# Second-order perturbation theory made rigorous with dressed annihilators: two C–H σ bonds of the anion C1[N-]O1

The anion CH₂NO⁻ (SMILES C1[N-]O1). Bond lengths in Å: C–H4, C–H5 1.13. We keep 4 electrons in 4 delocalized RHF/def2-SVP orbitals, named by their main parts, and freeze the other 20. Filled in the mean field: 1 = σ(C–H4) + σ(C–H5), 2 = σ(C–H4) − σ(C–H5). Empty: 3 = σ*(C–H4) + σ*(C–H5), 4 = σ*(C–H4) − σ*(C–H5).

H = Σ h_pq E_pq + ½ Σ (pq|rs) (E_pq E_rs − δ_qr E_ps), where E_pq = a†_p↑ a_q↑ + a†_p↓ a_q↓. It is defined by these rounded integrals, in units of 10 millihartree, with h_pq = h_qp and (pq|rs) = (qp|rs) = (rs|pq). Any others are zero.
h11 = −204, h22 = −173, h33 = −113, h44 = −99, h13 = −23, h24 = −12
(11|11) = 59, (11|22) = 52, (11|33) = 55, (11|44) = 50, (22|22) = 51, (22|33) = 50, (22|44) = 50, (33|33) = 55, (33|44) = 50, (44|44) = 55
(12|12) = 15, (13|13) = 11, (14|14) = 4, (23|23) = 7, (24|24) = 11, (34|34) = 9
(11|13) = 9, (11|24) = 3, (22|13) = 4, (22|24) = 3, (33|13) = 8, (33|24) = 3, (44|13) = 7, (44|24) = 8
(12|14) = −2, (12|23) = −6, (12|34) = 10, (13|24) = 8, (14|23) = 5, (14|34) = −3, (23|34) = −6

Proved bounds are rounded outwards, and the gaps between them come from the printed numbers. Means, estimates and other approximate numbers below are rounded one at a time, so a list of them can miss its exact total in the last digit, and one that shows as zero may just be small.

The aim is to bound the lowest energy E of 4 electrons from below. The plan, which follows Hastings, is to square operators that annihilate the ground state to first order in the repulsion. Write E12 for E_pq with p = 1 and q = 2, n1 = E11, T12 = E12 + E21, a1 = a_1↑ and |A|² = A†A.

## Normal order about the mean field

The mean-field determinant Φ = |2200⟩ has the energy −466, which is worked out below. Let i and j run over its filled orbitals and a and b over its empty ones, and count holes and excited electrons by x1 = 2 − n1, x2 = 2 − n2, x3 = n3 and x4 = n4. Then
H = −466 + F + V + V† + W,
where V = ½ Σ (ia|jb) E_ai E_bj excites two electrons:
V = 5.5 E31² + 8 E31E42 + 2 E41² + 5 E41E32 + 3.5 E32² + 5.5 E42²
W is the rest of the repulsion, written with operators X_pq (p ≤ q) that give zero on Φ: the de-excitations E_ia, the T_ij and T_ab, and δn_p, which is n_p less its value in Φ. It is Σ (pq|rs) X_pq† X_rs, with a factor ½ on each term in which neither X is a de-excitation. That leaves a one-electron operator F. It is the Fock operator, measured from Φ,
56 x1 + 33 x2 + 79 x3 + 86 x4 − T24
less the self-repulsion that W gives to a single hole or excited electron, which is ½ Σ_k (ik|kj) or ½ Σ_c (ac|cb), summed over the orbitals on its own side:
F = 19 x1 + 47 x3 + 54 x4 − T24

## A trial state

H is small enough to diagonalize numerically, so we use the ground state and its energy to choose a short trial state, allowing up to seven configurations and 26 determinants in all. For an upper bound, mix these configurations, where |2↑0↓⟩ means a†_1↑ a†_1↓ a†_2↑ a†_4↓ acting on the vacuum, and so on:
φ1 = |2200⟩
φ2 = |↑↓↑↓⟩ − |↑↓↓↑⟩ − |↓↑↑↓⟩ + |↓↑↓↑⟩
φ3 = |2002⟩
φ4 = |0220⟩
φ5 = |2020⟩
φ6 = |0202⟩
φ7 = |2↑0↓⟩ − |2↓0↑⟩
The determinant |2200⟩ has the energy −2·204 − 2·173 + 59 + 51 + 4·52 − 2·15 = −466. By the Slater–Condon rules, the lower triangle of ⟨φi|H + 466|φj⟩ is
φ1: 0
φ2: −26, 766
φ3: 11, 24, 166
φ4: 11, 24, 0, 186
φ5: 7, 30, 9, 15, 144
φ6: 4, 30, 15, 9, 0, 206
φ7: −2, −12, 8, 0, −12, 4, 182
Take ψ = 100 φ1 + 4 φ2 − 7 φ3 − 6 φ4 − 4 φ5 − 2 φ6 + φ7. Then ⟨ψ|H + 466|ψ⟩ = −28808 and ⟨ψ|ψ⟩ = 10171, so E ≤ −466 − 28808/10171 ≤ −468.83.

For comparison, second-order perturbation theory lowers the energy by Σ (ia|jb)(2 (ia|jb) − (ib|ja))/(ε_a + ε_b − ε_i − ε_j). With the diagonal of the Fock matrix as ε, and one term for each set of orbitals, that is 121/270 + 196/254 + 16/284 + 49/224 + 121/238 ≈ 2.00. It is an estimate, and not a bound in either direction.

## Dropping the rest of the repulsion

W gives zero on Φ, so dropping it costs nothing at first order. But it has to be nonnegative, and the factor ½, or the rounding of the integrals, can spoil that. Here |E23|² has the coefficient 7, T34² has 4.5 and each of their cross terms −6, whose square is more than the product. Add a little of some |X|², and pay for that out of F, using |E_ia|² ≤ x_i + x_a, δn_p² ≤ 2 x_p, and T_pq² ≤ 2 x_p + 2 x_q for two filled or two empty orbitals. Where W has some to spare, it can give to F instead, because an integer q has q² ≥ ±q. We tune these amounts numerically for the best bound, together with the weights of the squares in the next section.

Since the δn add up to zero, δn4 can be eliminated, and an exact Cholesky factorization of the coefficients then shows that
W + 0.2 δn1² + 3.4|E13|² + 1.6|E23|² + 0.1|E24|² ≥ 0.
The terms after W are at most 3.8 x1 + 1.7 x2 + 5 x3 + 0.1 x4, which comes out of F.

## Dressing the annihilators

To first order the ground state is (1 − ½ Σ t_iajb E_ai E_bj) Φ, for some amplitudes t. To that order it is annihilated by a_a + θ_a and by a_i† + θ_i, where
θ_a = Σ t_iajb a_i E_bj (summed over i, j, b) and θ_i = −Σ t_iajb a_a† E_bj (summed over a, j, b).
Square each of these with a weight w_p, and add its partner w_p |θ_p†|², and the same for spin down. The squares contain w_p x_p, which comes out of F. Their cross terms add up to exactly V + V† if
t_iajb = (ia|jb)/(w_i + w_a + w_j + w_b).
What remains is the anticommutator w_p (θ†θ + θθ†), in which the partner has cancelled the terms with six fermion operators. To bound it, expand θ = Σ c_m m, where each m is a different product of three operators that create holes or excited electrons. Each m†m + mm† is at most 1. If m and m′ have no factor in common, m† anticommutes with m′. If they share one or two factors, their cross terms are at most ½ |c c′| or |c c′| times the number of holes and excited electrons in the spin orbitals that they don't share.

The constants add up to the second-order formula with w_a in place of ε_a and −w_i in place of ε_i, so the weights should be as large as F allows. Its coefficients of x, after paying for W, are (15.2, −1.7, 42, 53.9). There are as many holes as excited electrons, so a chemical potential can move any amount from one side to the other. Only the sums w_i + w_a matter, and the tightest limit is about w2 + w3 ≤ 40.3. It can be worth exceeding a limit, but then the leftover one-electron operator goes negative, and that is paid for below. To avoid that, some must also be kept back for the cross terms, and a term b T_pq between two filled or two empty orbitals needs the amounts kept back from them to have a product of about b² or more. We alternate between tuning and adjusting what is kept back for the cross terms, and stop after three adjustments. Tuning the weights numerically, together with the changes to W, gives
w1 = 34, w2 = 18, w3 = 18, w4 = 24
The second-order formula then gives 121/104 + 196/94 + 16/116 + 49/72 + 121/84 ≈ 5.51.
With Σ for the sum over the two spins, and rounding up,
θ1 = −(11/104) a3†E31 − (8/94) a3†E42 − (4/116) a4†E41 − (5/94) a4†E32
34 Σ (θ1†θ1 + θ1θ1†) ≤ 1.6 + 0.41 x1 + 0.56 x2 + 0.75 x3 + 0.78 x4
θ2 = −(5/94) a3†E41 − (7/72) a3†E32 − (8/94) a4†E31 − (11/84) a4†E42
18 Σ (θ2†θ2 + θ2θ2†) ≤ 1.36 + 0.43 x1 + 0.35 x2 + 0.71 x3 + 0.7 x4
θ3 = (11/104) a1E31 + (8/94) a1E42 + (5/94) a2E41 + (7/72) a2E32
18 Σ (θ3†θ3 + θ3θ3†) ≤ 1.15 + 0.61 x1 + 0.63 x2 + 0.32 x3 + 0.4 x4
θ4 = (4/116) a1E41 + (5/94) a1E32 + (8/94) a2E31 + (11/84) a2E42
24 Σ (θ4†θ4 + θ4θ4†) ≤ 1.42 + 0.63 x1 + 0.6 x2 + 0.45 x3 + 0.34 x4

Subtracting all this leaves the one-electron operator
−20.88 x1 − 21.84 x2 + 21.77 x3 + 27.68 x4 − T24
It is zero in Φ. Filling the lowest eigenvectors of its matrix, with their eigenvalues bounded in exact arithmetic, shows that it is never below −0.34. Hence
E ≥ −466 − 1.6 − 1.36 − 1.15 − 1.42 − 0.34 = −471.87

The lower bound is at most 3.04 below the upper bound. Evaluating each nonnegative part in ψ shows where that slack lies.

| part | slack |
| --- | --- |
| the squares of the dressed operators | 1.42 |
| their partners | 0.04 |
| the bounds on the anticommutators | 0.18 |
| the dropped W, and the bounds on the terms added to it | 0.98 |
| the leftover one-electron operator | 0.41 |
| rounding of the total and of the rows above | 0.01 |

We also tried keeping parts of |E13|², |E23|² and |E24|² back from W and dressing them too, but tuning showed that little or nothing is worth keeping, so we stay with the simpler proof. For such a try we roughly estimate each de-excitation's gain, and take up to four, in the order of their orbitals, from those whose estimates are over 8% of the largest.

## Result

So −471.87 ≤ E ≤ −468.83 is proved for this Hamiltonian. The window is 3.04 wide (about 30 millihartree), against the 2.83 by which the upper bound lies below the mean-field determinant. Diagonalizing in floating point gives E ≈ −468.92, which isn't part of the proof.

# The same method for 2 electrons in 4 orbitals of BeGa⁺ at 3.20 Å

BeGa⁺, with its nuclei 3.20 Å apart along z. We keep 2 electrons in 4 localized RHF/def2-TZVP orbitals, and freeze the other 32. Filled in the mean field: 1 = σ(Be–Ga). Empty: 2 = px(Be), 3 = py(Be), 4 = pz(Be).

H = Σ h_pq E_pq + ½ Σ (pq|rs) (E_pq E_rs − δ_qr E_ps), where E_pq = a†_p↑ a_q↑ + a†_p↓ a_q↓. It is defined by these rounded integrals, in units of 5 millihartree, with h_pq = h_qp and (pq|rs) = (qp|rs) = (rs|pq). Any others are zero.
h11 = −167, h22 = −135, h33 = −135, h44 = −133, h14 = −5
(11|11) = 68, (11|22) = 67, (11|33) = 67, (11|44) = 67, (22|22) = 74, (22|33) = 66, (22|44) = 67, (33|33) = 74, (33|44) = 67, (44|44) = 77
(12|12) = 13, (13|13) = 13, (14|14) = 14, (23|23) = 4, (24|24) = 4, (34|34) = 4
(11|14) = 5, (44|14) = −3
(12|24) = −1, (13|34) = −1

The aim is to bound the lowest energy E of 2 electrons from below.

## Normal order about the mean field

The mean-field determinant Φ = |2000⟩ has the energy −266, which is worked out below. Let i and j run over its filled orbitals and a and b over its empty ones, and count holes and excited electrons by x1 = 2 − n1, x2 = n2, x3 = n3 and x4 = n4. Then
H = −266 + F + V + V† + W,
where V = ½ Σ (ia|jb) E_ai E_bj excites two electrons:
V = 6.5 E21² + 6.5 E31² + 7 E41²
W is the rest of the repulsion, written with operators X_pq (p ≤ q) that give zero on Φ: the de-excitations E_ia, the T_ij and T_ab, and δn_p, which is n_p less its value in Φ. That leaves a one-electron operator F. It is the Fock operator, measured from Φ,
99 x1 − 14 x2 − 14 x3 − 13 x4
less the self-repulsion that W gives to a single hole or excited electron, which is ½ Σ_k (ik|kj) or ½ Σ_c (ac|cb), summed over the orbitals on its own side:
F = 65 x1 − 55 x2 − 55 x3 − 55.5 x4

## A trial state

H is small enough to diagonalize numerically, so we use the ground state and its energy to choose a short trial state, allowing up to seven configurations and 26 determinants in all. For an upper bound, mix these configurations, where |2000⟩ means a†_1↑ a†_1↓ acting on the vacuum, and so on:
φ1 = |2000⟩
φ2 = |0200⟩ + |0020⟩
φ3 = |0002⟩
The determinant |2000⟩ has the energy −2·167 + 68 = −266. By the Slater–Condon rules, the lower triangle of ⟨φi|H + 266|φj⟩ is
φ1: 0
φ2: 26, 148
φ3: 14, 8, 77
Take ψ = 20 φ1 − 3 φ2 − 3 φ3. Then ⟨ψ|H + 266|ψ⟩ = −2631 and ⟨ψ|ψ⟩ = 427, so E ≤ −266 − 2631/427 ≤ −272.16.

For comparison, second-order perturbation theory lowers the energy by Σ (ia|jb)(2 (ia|jb) − (ib|ja))/(ε_a + ε_b − ε_i − ε_j). With the diagonal of the Fock matrix as ε, and one term for each set of orbitals, that is 169/170 + 169/170 + 196/172 ≈ 3.13.

## Dropping the rest of the repulsion

W gives zero on Φ, so dropping it costs nothing at first order. But it has to be nonnegative, and the factor ½, or the rounding of the integrals, can spoil that. Add a little of some |X|², and pay for that out of F, using |E_ia|² ≤ x_i + x_a, δn_p² ≤ 2 x_p, and T_pq² ≤ 2 x_p + 2 x_q for two filled or two empty orbitals. Where W has some to spare, it can give to F instead, because an integer q has q² ≥ ±q.

Since the δn add up to zero, δn4 can be eliminated, and an exact Cholesky factorization of the coefficients then shows that
W + 2.1 δn1² − 3.9 δn2² − 3.9 δn3² − 2.6 δn4² ≥ 0.
The terms after W are at most 4.2 x1 − 3.9 x2 − 3.9 x3 − 2.6 x4, which comes out of F.

## Dressing the annihilators

The constants add up to the second-order formula with w_a in place of ε_a and −w_i in place of ε_i, so the weights should be as large as F allows. Its coefficients of x, after paying for W, are (60.8, −51.1, −51.1, −52.9). Only the sums w_i + w_a matter, and the tightest limit is about w1 + w4 ≤ 7.9. It can be worth exceeding a limit, but then the leftover one-electron operator goes negative, and that is paid for below. Tuning the weights numerically, together with the changes to W, gives
w1 = 5.1, w2 = 7.3, w3 = 7.3, w4 = 5.1
The second-order formula then gives 169/24.8 + 169/24.8 + 196/20.4 ≈ 23.24.
With Σ for the sum over the two spins, and rounding up,
θ1 = −(13/24.8) a2†E21 − (13/24.8) a3†E31 − (14/20.4) a4†E41
5.1 Σ (θ1†θ1 + θ1θ1†) ≤ 10.41 + 3.24 x2 + 3.24 x3 + 3.67 x4
θ2 = (13/24.8) a1E21
7.3 Σ (θ2†θ2 + θ2θ2†) ≤ 4.02
θ3 = (13/24.8) a1E31
7.3 Σ (θ3†θ3 + θ3θ3†) ≤ 4.02
θ4 = (14/20.4) a1E41
5.1 Σ (θ4†θ4 + θ4θ4†) ≤ 4.81

Subtracting all this leaves the one-electron operator
55.7 x1 − 61.64 x2 − 61.64 x3 − 61.67 x4
It is zero in Φ. Filling the lowest eigenvectors of its matrix, with their eigenvalues bounded in exact arithmetic, shows that it is never below −11.94. Hence
E ≥ −266 − 10.41 − 4.02 − 4.02 − 4.81 − 11.94 = −301.2

The lower bound is at most 29.04 below the upper bound.

| part | slack |
| --- | --- |
| the squares of the dressed operators | 12.00 |
| their partners | 0.92 |
| the bounds on the anticommutators | 1.00 |
| the dropped W, and the bounds on the terms added to it | 3.93 |
| the leftover one-electron operator | 11.19 |

## Dressing the de-excitations too

The squares would vanish on the ground state, to first order, if their amplitudes were right. But moving the pair from 1 to 4 has t ≈ 0.69, against 0.15 in ψ, because its denominator is too small. The dropped W contains (ia|ia) |E_ia|², which repels the state in which both electrons have moved from i to a. So keep a part k |E_ia|² back from W, and dress it as well. Between the occupations (2, 0) and (0, 2) of i and a, |E_ia|² + t (E_ai² + E_ia²) + 2t² is at least the square 2 (t, 1)ᵀ(t, 1), and elsewhere it is nonnegative. That adds 2k to the denominator D = 2 w_i + 2 w_a of this one amplitude. If all of K = (ia|ia) could be kept, the gain would be K²/D − K²/(D + 2K).

| i → a | K | D | estimated gain |
| --- | --- | --- | --- |
| 1 → 2 | 13 | 24.8 | 3.49 |
| 1 → 3 | 13 | 24.8 | 3.49 |
| 1 → 4 | 14 | 20.4 | 5.56 |

But the more is kept, the more it costs to keep the rest of W nonnegative. In this step we consider only the de-excitations whose estimated gains are over 8% of the largest, and at most the first four of those. Try it for 1 → 2, 1 → 3 and 1 → 4. Tuning everything again gives k = 12.4 for 1 → 2, k = 12.4 for 1 → 3 and k = 3 for 1 → 4.

Since the δn add up to zero, δn4 can be eliminated, and an exact Cholesky factorization of the coefficients then shows that
W − 12.4|E12|² − 12.4|E13|² − 3|E14|² + 2.9 δn1² − 3.9 δn2² − 3.9 δn3² − 2.2 δn4² ≥ 0.
Apart from those kept back, the terms after W are at most 5.8 x1 − 3.9 x2 − 3.9 x3 − 2.2 x4, which comes out of F.

The weights from the same tuning are
w1 = 2.4, w2 = 5, w3 = 5, w4 = 2.4
for which the second-order formula gives 169/39.6 + 169/39.6 + 196/15.6 ≈ 21.10.
With the new denominators in the θ,
2.4 Σ (θ1†θ1 + θ1θ1†) ≤ 4.91 + 0.97 x2 + 0.97 x3 + 1.42 x4
5 Σ (θ2†θ2 + θ2θ2†) ≤ 1.08
5 Σ (θ3†θ3 + θ3θ3†) ≤ 1.08
2.4 Σ (θ4†θ4 + θ4θ4†) ≤ 3.87
12.4 (|E12|² + (13/39.6)(E21² + E12²)) ≥ −2.68
12.4 (|E13|² + (13/39.6)(E31² + E13²)) ≥ −2.68
3 (|E14|² + (14/15.6)(E41² + E14²)) ≥ −4.84

Subtracting all this leaves the one-electron operator
56.8 x1 − 57.07 x2 − 57.07 x3 − 57.12 x4
It is zero in Φ. Filling the lowest eigenvectors of its matrix, with their eigenvalues bounded in exact arithmetic, shows that it is never below −0.64. Hence
E ≥ −266 − 4.91 − 1.08 − 1.08 − 3.87 − 2.68 − 2.68 − 4.84 − 0.64 = −287.78

The lower bound is at most 15.62 below the upper bound.

| part | slack |
| --- | --- |
| the squares of the dressed operators | 5.91 |
| their partners | 0.37 |
| the bounds on the anticommutators | 0.48 |
| the dressed E12 | 0.91 |
| the dressed E13 | 0.91 |
| the dressed E14 | 3.45 |
| the dropped W, and the bounds on the terms added to it | 2.98 |
| the leftover one-electron operator | 0.60 |
| rounding of the total and of the rows above | 0.01 |

## Result

So −287.78 ≤ E ≤ −272.16 is proved for this Hamiltonian. The window is 15.62 wide (about 78 millihartree), against the 6.16 by which the upper bound lies below the mean-field determinant. Diagonalizing in floating point gives E ≈ −272.25, which isn't part of the proof.

# The same method for one C–H σ bond and three lone pairs of the anion [CH-]1C2ON12 with its O–N bond stretched to 2.30 Å

The anion C₂H₂NO⁻ (SMILES [CH-]1C2ON12, with its heavy atoms numbered from the left), with its O–N bond stretched from 1.48 to 2.30 Å. Bond lengths in Å: C2–H6 1.12. We keep 8 electrons in 5 localized RHF/6-31G orbitals, and freeze the other 22. Filled in the mean field: 1 = sp(O), 2 = σ(C2–H6), 3 = p(O), 4 = p′(O). Empty: 5 = σ*(C2–H6).

H = Σ h_pq E_pq + ½ Σ (pq|rs) (E_pq E_rs − δ_qr E_ps), where E_pq = a†_p↑ a_q↑ + a†_p↓ a_q↓. It is defined by these rounded integrals, in millihartree, with h_pq = h_qp and (pq|rs) = (qp|rs) = (rs|pq). Any others are zero.
h11 = −4411, h22 = −2828, h33 = −3950, h44 = −3879, h55 = −2064, h12 = 33, h13 = 18, h14 = −6, h15 = −60, h23 = 144, h24 = −19, h25 = −296, h34 = 9, h35 = −264, h45 = 35
(11|11) = 850, (11|22) = 254, (11|33) = 688, (11|44) = 668, (11|55) = 280, (22|22) = 684, (22|33) = 293, (22|44) = 291, (22|55) = 629, (33|33) = 709, (33|44) = 625, (33|55) = 318, (44|44) = 674, (44|55) = 312, (55|55) = 623
(12|12) = 1, (13|13) = 107, (14|14) = 102, (15|15) = 8, (23|23) = 5, (24|24) = 2, (25|25) = 157, (34|34) = 33, (35|35) = 22, (45|45) = 3
(11|12) = 3, (11|14) = 2, (11|15) = 25, (11|23) = −14, (11|24) = 3, (11|25) = 42, (11|34) = −3, (11|35) = 83, (11|45) = −11, (22|12) = −8, (22|13) = −8, (22|15) = −13, (22|23) = 7, (22|24) = −1, (22|25) = 11, (22|35) = −42, (22|45) = 6, (33|12) = −3, (33|13) = −1, (33|14) = 1, (33|15) = 15, (33|23) = −19, (33|24) = 3, (33|25) = 48, (33|34) = −3, (33|35) = 73, (33|45) = −8, (44|12) = −3, (44|13) = −1, (44|14) = 1, (44|15) = 14, (44|23) = −18, (44|24) = 3, (44|25) = 53, (44|34) = −2, (44|35) = 59, (44|45) = −9, (55|12) = −6, (55|13) = −3, (55|15) = −9, (55|23) = 5, (55|24) = −1, (55|25) = 15, (55|34) = −1, (55|35) = −39, (55|45) = 5
(12|13) = 1, (12|15) = 1, (12|23) = 1, (12|25) = −5, (12|35) = 1, (13|14) = −1, (13|15) = 24, (13|23) = −1, (13|25) = 2, (13|35) = 1, (14|15) = −3, (14|25) = −1, (14|35) = 1, (14|45) = 2, (15|25) = 1, (15|35) = 5, (15|45) = −1, (23|25) = −20, (23|35) = −2, (23|45) = 1, (24|25) = 3, (24|34) = −1, (24|35) = 1, (24|45) = 1, (25|34) = 1, (25|35) = 8, (25|45) = −1, (34|35) = −1, (34|45) = 5, (35|45) = −3

The aim is to bound the lowest energy E of 8 electrons from below.

## Normal order about the mean field

The mean-field determinant Φ = |22220⟩ has the energy −16443, which is worked out below. Let i and j run over its filled orbitals and a and b over its empty ones, and count holes and excited electrons by x1 = 2 − n1, x2 = 2 − n2, x3 = 2 − n3, x4 = 2 − n4 and x5 = n5. Then
H = −16443 + F + V + V† + W,
where V = ½ Σ (ia|jb) E_ai E_bj excites two electrons:
V = 4 E51² + E51E52 + 5 E51E53 − E51E54 + 78.5 E52² + 8 E52E53 − E52E54 + 11 E53² − 3 E53E54 + 1.5 E54²
W is the rest of the repulsion, written with operators X_pq (p ≤ q) that give zero on Φ: the de-excitations E_ia, the T_ij and T_ab, and δn_p, which is n_p less its value in Φ. That leaves a one-electron operator F. It is the Fock operator, measured from Φ,
551 x1 + 476 x2 + 174 x3 + 174 x4 + 824 x5 + 17 T12 − 2 T13 − T14 − T15 + 68 T23 − 5 T24 + T25 − T34 + T45
less the self-repulsion that W gives to a single hole or excited electron, which is ½ Σ_k (ik|kj) or ½ Σ_c (ac|cb), summed over the orbitals on its own side:
F = 21 x1 + 130 x2 − 253 x3 − 231.5 x4 + 512.5 x5 + 14 T12 − 2 T13 + 0.5 T14 − T15 + 62 T23 − 4 T24 + T25 − 4 T34 + T45

## A trial state

H is small enough to diagonalize numerically, so we use the ground state and its energy to choose a short trial state, allowing up to seven configurations and 26 determinants in all. For an upper bound, mix these configurations, where |2↑↓22⟩ means a†_1↑ a†_1↓ a†_2↑ a†_3↓ a†_4↑ a†_4↓ a†_5↑ a†_5↓ acting on the vacuum, and so on:
φ1 = |22220⟩
φ2 = |20222⟩
φ3 = |2↑↓22⟩ − |2↓↑22⟩
The determinant |22220⟩ has the energy −2·4411 − 2·2828 − 2·3950 − 2·3879 + 850 + 684 + 709 + 674 + 4·254 + 4·688 + 4·668 + 4·293 + 4·291 + 4·625 − 2·1 − 2·107 − 2·102 − 2·5 − 2·2 − 2·33 = −16443. By the Slater–Condon rules, the lower triangle of ⟨φi|H + 16443|φj⟩ is
φ1: 0
φ2: 157, 1705
φ3: −16, 126, 3008
Take ψ = 100 φ1 − 9 φ2 + φ3. Then ⟨ψ|H + 16443|ψ⟩ = −146955 and ⟨ψ|ψ⟩ = 10083, so E ≤ −16443 − 146955/10083 ≤ −16457.5.

For comparison, second-order perturbation theory lowers the energy by Σ (ia|jb)(2 (ia|jb) − (ib|ja))/(ε_a + ε_b − ε_i − ε_j). With the diagonal of the Fock matrix as ε, and one term for each set of orbitals, that is 64/2750 + 2/2675 + 50/2373 + 2/2373 + 24649/2600 + 128/2298 + 2/2298 + 484/1996 + 18/1996 + 9/1996 ≈ 9.8.

## Dropping the rest of the repulsion

W gives zero on Φ, so dropping it costs nothing at first order. But it has to be nonnegative, and the factor ½, or the rounding of the integrals, can spoil that. Here T13² has the coefficient 53.5, |E15|² has 8 and each of their cross terms 24, whose square is more than the product. Add a little of some |X|², and pay for that out of F, using |E_ia|² ≤ x_i + x_a, δn_p² ≤ 2 x_p, and T_pq² ≤ 2 x_p + 2 x_q for two filled or two empty orbitals. Where W has some to spare, it can give to F instead, because an integer q has q² ≥ ±q.

Since the δn add up to zero, δn5 can be eliminated, and an exact Cholesky factorization of the coefficients then shows that
W + 2 T12² + 10|E15|² + 2 T23² + T24² + 24|E35|² + 2|E45|² − 21 δn2² − 11 δn3² ≥ 0.
The terms after W are at most 14 x1 − 11 x2 + 17 x3 + 4 x4 + 36 x5, which comes out of F.

## Dressing the annihilators

The constants add up to the second-order formula with w_a in place of ε_a and −w_i in place of ε_i, so the weights should be as large as F allows. Its coefficients of x, after paying for W, are (7, 141, −270, −235.5, 476.5). Only the sums w_i + w_a matter, and the tightest limit is about w3 + w5 ≤ 206.5. It can be worth exceeding a limit, but then the leftover one-electron operator goes negative, and that is paid for below. Tuning the weights numerically, together with the changes to W, gives
w1 = 366, w2 = 505, w3 = 57, w4 = 173, w5 = 57
The second-order formula then gives 64/846 + 2/985 + 50/537 + 2/653 + 24649/1124 + 128/676 + 2/792 + 484/228 + 18/344 + 9/460 ≈ 24.5.
With Σ for the sum over the two spins, and rounding up,
θ1 = −(8/846) a5†E51 − (1/985) a5†E52 − (5/537) a5†E53 + (1/653) a5†E54
366 Σ (θ1†θ1 + θ1θ1†) ≤ 0.2 + 0.1 x1 + 0.1 x2 + 0.1 x3 + 0.1 x4
θ2 = −(1/985) a5†E51 − (157/1124) a5†E52 − (8/676) a5†E53 + (1/792) a5†E54
505 Σ (θ2†θ2 + θ2θ2†) ≤ 19.9 + 0.1 x1 + x2 + 0.9 x3 + 0.1 x4
θ3 = −(5/537) a5†E51 − (8/676) a5†E52 − (22/228) a5†E53 + (3/344) a5†E54
57 Σ (θ3†θ3 + θ3θ3†) ≤ 1.1 + 0.1 x1 + 0.1 x2 + 0.2 x3 + 0.1 x4
θ4 = (1/653) a5†E51 + (1/792) a5†E52 + (3/344) a5†E53 − (3/460) a5†E54
173 Σ (θ4†θ4 + θ4θ4†) ≤ 0.1 + 0.1 x1 + 0.1 x2 + 0.1 x3 + 0.1 x4
θ5 = (8/846) a1E51 + (1/985) a1E52 + (5/537) a1E53 − (1/653) a1E54 + (1/985) a2E51 + (157/1124) a2E52 + (8/676) a2E53 − (1/792) a2E54 + (5/537) a3E51 + (8/676) a3E52 + (22/228) a3E53 − (3/344) a3E54 − (1/653) a4E51 − (1/792) a4E52 − (3/344) a4E53 + (3/460) a4E54
57 Σ (θ5†θ5 + θ5θ5†) ≤ 3.4 + 0.5 x1 + 1.7 x2 + 1.7 x3 + 0.4 x4

Subtracting all this leaves the one-electron operator
−359.9 x1 − 367 x2 − 330 x3 − 409.3 x4 + 419.5 x5 + 14 T12 − 2 T13 + 0.5 T14 − T15 + 62 T23 − 4 T24 + T25 − 4 T34 + T45
It is zero in Φ. Filling the lowest eigenvectors of its matrix, with their eigenvalues bounded in exact arithmetic, shows that it is never below −0.3. Hence
E ≥ −16443 − 0.2 − 19.9 − 1.1 − 0.1 − 3.4 − 0.3 = −16468

The lower bound is at most 10.5 below the upper bound.

| part | slack |
| --- | --- |
| the squares of the dressed operators | 5.1 |
| their partners | 0.2 |
| the bounds on the anticommutators | 0.3 |
| the dropped W, and the bounds on the terms added to it | 3.9 |
| the leftover one-electron operator | 1.0 |

## Dressing the de-excitations too

The squares would vanish on the ground state, to first order, if their amplitudes were right. But moving the pair from 2 to 5 has t ≈ 0.14, against 0.090 in ψ, because its denominator is too small. So keep a part k |E_ia|² back from W, and dress it as well.

| i → a | K | D | estimated gain |
| --- | --- | --- | --- |
| 1 → 5 | 8 | 846 | 0.0 |
| 2 → 5 | 157 | 1124 | 4.8 |
| 3 → 5 | 22 | 228 | 0.3 |
| 4 → 5 | 3 | 460 | 0.0 |

Try it for 2 → 5. Tuning everything again gives k = 112 for 2 → 5.

Since the δn add up to zero, δn5 can be eliminated, and an exact Cholesky factorization of the coefficients then shows that
W − 112|E25|² + 4 T12² + 11|E15|² + 11 T23² + 3 T24² + 30|E35|² + 3|E45|² − 18 δn2² − 10 δn3² − 43(δn2 + δn5)² ≥ 0.
Use (δn2 + δn5)² ≥ −x2 + x5. Apart from those kept back, the terms after W are at most 19 x1 + 61 x2 + 42 x3 + 9 x4 + x5, which comes out of F.

The weights from the same tuning are
w1 = 402, w2 = 459, w3 = 64, w4 = 192, w5 = 64
for which the second-order formula gives 64/932 + 2/989 + 50/594 + 2/722 + 24649/1270 + 128/651 + 2/779 + 484/256 + 18/384 + 9/512 ≈ 21.7.
With the new denominators in the θ,
402 Σ (θ1†θ1 + θ1θ1†) ≤ 0.2 + 0.1 x1 + 0.1 x2 + 0.1 x3 + 0.1 x4
459 Σ (θ2†θ2 + θ2θ2†) ≤ 14.2 + 0.1 x1 + 0.9 x2 + 0.8 x3 + 0.1 x4
64 Σ (θ3†θ3 + θ3θ3†) ≤ 1 + 0.1 x1 + 0.1 x2 + 0.2 x3 + 0.1 x4
192 Σ (θ4†θ4 + θ4θ4†) ≤ 0.1 + 0.1 x1 + 0.1 x2 + 0.1 x3 + 0.1 x4
64 Σ (θ5†θ5 + θ5θ5†) ≤ 3 + 0.5 x1 + 1.6 x2 + 1.6 x3 + 0.4 x4
112 (|E25|² + (157/1270)(E52² + E25²)) ≥ −3.5

Subtracting all this leaves the one-electron operator
−400.9 x1 − 392.8 x2 − 361.8 x3 − 433.3 x4 + 447.5 x5 + 14 T12 − 2 T13 + 0.5 T14 − T15 + 62 T23 − 4 T24 + T25 − 4 T34 + T45
It is zero in Φ. Filling the lowest eigenvectors of its matrix, with their eigenvalues bounded in exact arithmetic, shows that it is never below −0.3. Hence
E ≥ −16443 − 0.2 − 14.2 − 1 − 0.1 − 3 − 3.5 − 0.3 = −16465.3

The lower bound is at most 7.8 below the upper bound.

| part | slack |
| --- | --- |
| the squares of the dressed operators | 3.3 |
| their partners | 0.1 |
| the bounds on the anticommutators | 0.3 |
| the dressed E25 | 0.4 |
| the dropped W, and the bounds on the terms added to it | 2.7 |
| the leftover one-electron operator | 1.0 |

## Result

So −16465.3 ≤ E ≤ −16457.5 is proved for this Hamiltonian. The window is 7.8 millihartree wide, against the 14.5 by which the upper bound lies below the mean-field determinant. Diagonalizing in floating point gives E ≈ −16457.9, which isn't part of the proof.